Replacing the long-range repulsion in a C₁₂H₁₂ non-Kekulé diradical with one square by a short-range lower bound

The molecule is C₁₂H₁₂, with the SMILES [CH2]C(=C)C=C([CH2])C(=C)C1=CC=C1. Its 12 carbons, numbered in that order, have one π orbital each, and the 12 bonds are 1–2–3, 4–5–6, 7–8, 9–10–11–12, 2–4, 5–7, 7–9 and 9–12. The Hamiltonian is H = −t Σ hᵢⱼ + U Σ nᵢ↑nᵢ↓ + Σ Vᵢⱼ(nᵢ − 1)(nⱼ − 1), where hᵢⱼ = Σσ (c†ᵢσ cⱼσ + h.c.) hops along a bond. Here t = 2.4 eV and U = 11.13 eV. The geometry is idealized as flat, with bonds of 1.4 Å, regular rings, radial bonds from the rings and 120° angles in the chains; 1–2–4–5, 2–4–5–7, 4–5–7–9 and 5–7–9–10 are trans. The last sum has each pair of atoms once. At r Å apart, Vᵢⱼ is the Mataga–Nishimoto form U/(1 + Ur/14.4) rounded to 0.01 eV, which at the shortest distances gives 5.35 eV at 1.40 Å, 4.40 eV at 1.98 Å and 3.87 eV at 2.425 Å.

E₀ is the lowest energy of this finite Pariser–Parr–Pople model with 12 π electrons. How much of the repulsion can a short-range model keep, while staying below it as an operator?

Bounds are rounded outwards (lower ones down, upper ones up), and the uniform repulsion W is rounded down. Errors come from the printed numbers.

Up to one-body terms the repulsion is ½Σᵢⱼ Vᵢⱼnᵢnⱼ, with Vᵢᵢ = U. Some of its rows are:
atom 1: 11.13, 5.35, 3.87, 3.87, 2.88, 2.62, 2.34, 2.27, 1.95, 1.65, 1.56, 1.79
atom 2: 5.35, 11.13, 5.35, 5.35, 3.87, 3.52, 2.88, 2.62, 2.34, 1.92, 1.82, 2.16
atom 3: 3.87, 5.35, 11.13, 3.87, 3.52, 3.87, 2.62, 2.27, 2.27, 1.86, 1.83, 2.21
atom 4: 3.87, 5.35, 3.87, 11.13, 5.35, 3.87, 3.87, 3.52, 2.88, 2.29, 2.09, 2.49
atom 5: 2.88, 3.87, 3.52, 5.35, 11.13, 5.35, 5.35, 3.87, 3.87, 2.83, 2.59, 3.28
atom 6: 2.62, 3.52, 3.87, 3.87, 5.35, 11.13, 3.87, 2.88, 3.52, 2.64, 2.64, 3.53

Put xᵢ = nᵢ − 1, so that Σxᵢ = 0; all eigenvalues below are on such neutral vectors. If V − W is positive semidefinite on them, dropping ½x·(V − W)x can only lower the energy. This is Onsager's argument, and it leaves the repulsion W and a one-body potential. The simpler model's ground state, tried in the full H, also gives an upper bound. A uniform on-site W can be as large as V's least eigenvalue, 4.519 eV, whose charge pattern is (0.03, −0.15, 0.04, 0.24, −0.44, 0.13, 0.54, −0.21, −0.47, 0.25, −0.18, 0.23). With W = 4.51 eV, the dropped term's mean in H's numerical ground state is spread over V's eigenvectors as follows.

eigenvalue v | ⟨x²⟩ along it | ½(v − 4.51)⟨x²⟩
4.519 | 0.4881 | 0.002
4.759 | 0.4435 | 0.055
5.003 | 0.4269 | 0.105
5.575 | 0.3845 | 0.205
6.429 | 0.2161 | 0.207
6.517 | 0.2680 | 0.269
6.875 | 0.2208 | 0.261
7.275 | 0.1955 | 0.270
9.130 | 0.1348 | 0.311
11.361 | 0.0828 | 0.284
17.844 | 0.0214 | 0.143

A small semidefinite program then chooses, for each of three ranges, a W that is positive semidefinite on neutral vectors and makes that mean nearly least, and V − W ⪰ 0 is checked exactly after rounding. The longest-ranged W is not shown. The table has each entry where some W isn't 0.

atom or pair | V | W on-site | W up to one bond
1 | 11.13 | 7.19 | 7.00
2 | 11.13 | 3.80 | 6.72
3 | 11.13 | 6.43 | 6.44
4 | 11.13 | 5.24 | 6.21
5 | 11.13 | 4.13 | 5.55
6 | 11.13 | 5.82 | 6.09
7 | 11.13 | 4.18 | 6.26
8 | 11.13 | 5.60 | 7.32
9 | 11.13 | 4.03 | 5.44
10 | 11.13 | 4.99 | 6.28
11 | 11.13 | 4.60 | 7.44
12 | 11.13 | 5.09 | 6.22
1–2 | 5.35 | 0 | 1.36
2–3 | 5.35 | 0 | 1.14
2–4 | 5.35 | 0 | 1.00
4–5 | 5.35 | 0 | 0.67
5–6 | 5.35 | 0 | 0.60
5–7 | 5.35 | 0 | 0.68
7–8 | 5.35 | 0 | 1.21
7–9 | 5.35 | 0 | 0.80
9–10 | 5.35 | 0 | 0.30
9–12 | 5.35 | 0 | 0.42
10–11 | 5.35 | 0 | 1.27
11–12 | 5.35 | 0 | 1.28

Each interacting model's energy is certified by Barta's inequality in Lieb's cone of spin-reflection-positive states, in about 6.6 s. The best determinant found, with Sᶻ = 1, gives −18.045 eV, which is 1.568 eV above the last row's upper bound. Errors are measured from that bound, as shares of this correlation energy.

W | largest eigenvalue of V − W | dropped term's mean in H's state | Σ⟨nᵢ↑nᵢ↓⟩ in the simpler model | E₀ ≥ | E₀ ≤ | lower bound's error
none (Hartree) | 17.84 | 8.613 | degenerate | −31.501 | – | 758%
uniform on-site | 13.33 | 2.112 | 1.71 | −21.998 | −19.290 | 152%
on-site | 12.83 | 1.592 | 1.62 | −21.388 | −19.395 | 113%
up to one bond | 9.58 | 0.633 | 1.52 | −20.284 | −19.571 | 43%
up to two bonds | 5.55 | 0.389 | 1.49 | −20.019 | −19.595 | 26%
all of V | 0.00 | 0.000 | 1.44 | −19.614 | −19.613 | –

Cutting V off in the fluctuations x, while keeping the one-body potential, isn't safe. Taking U alone or U and the bonds' Vᵢⱼ as W leaves least eigenvalues of −6.61 and −8.72 eV in V − W, and gives energies of about −13.801 and −19.396 eV, both above E₀.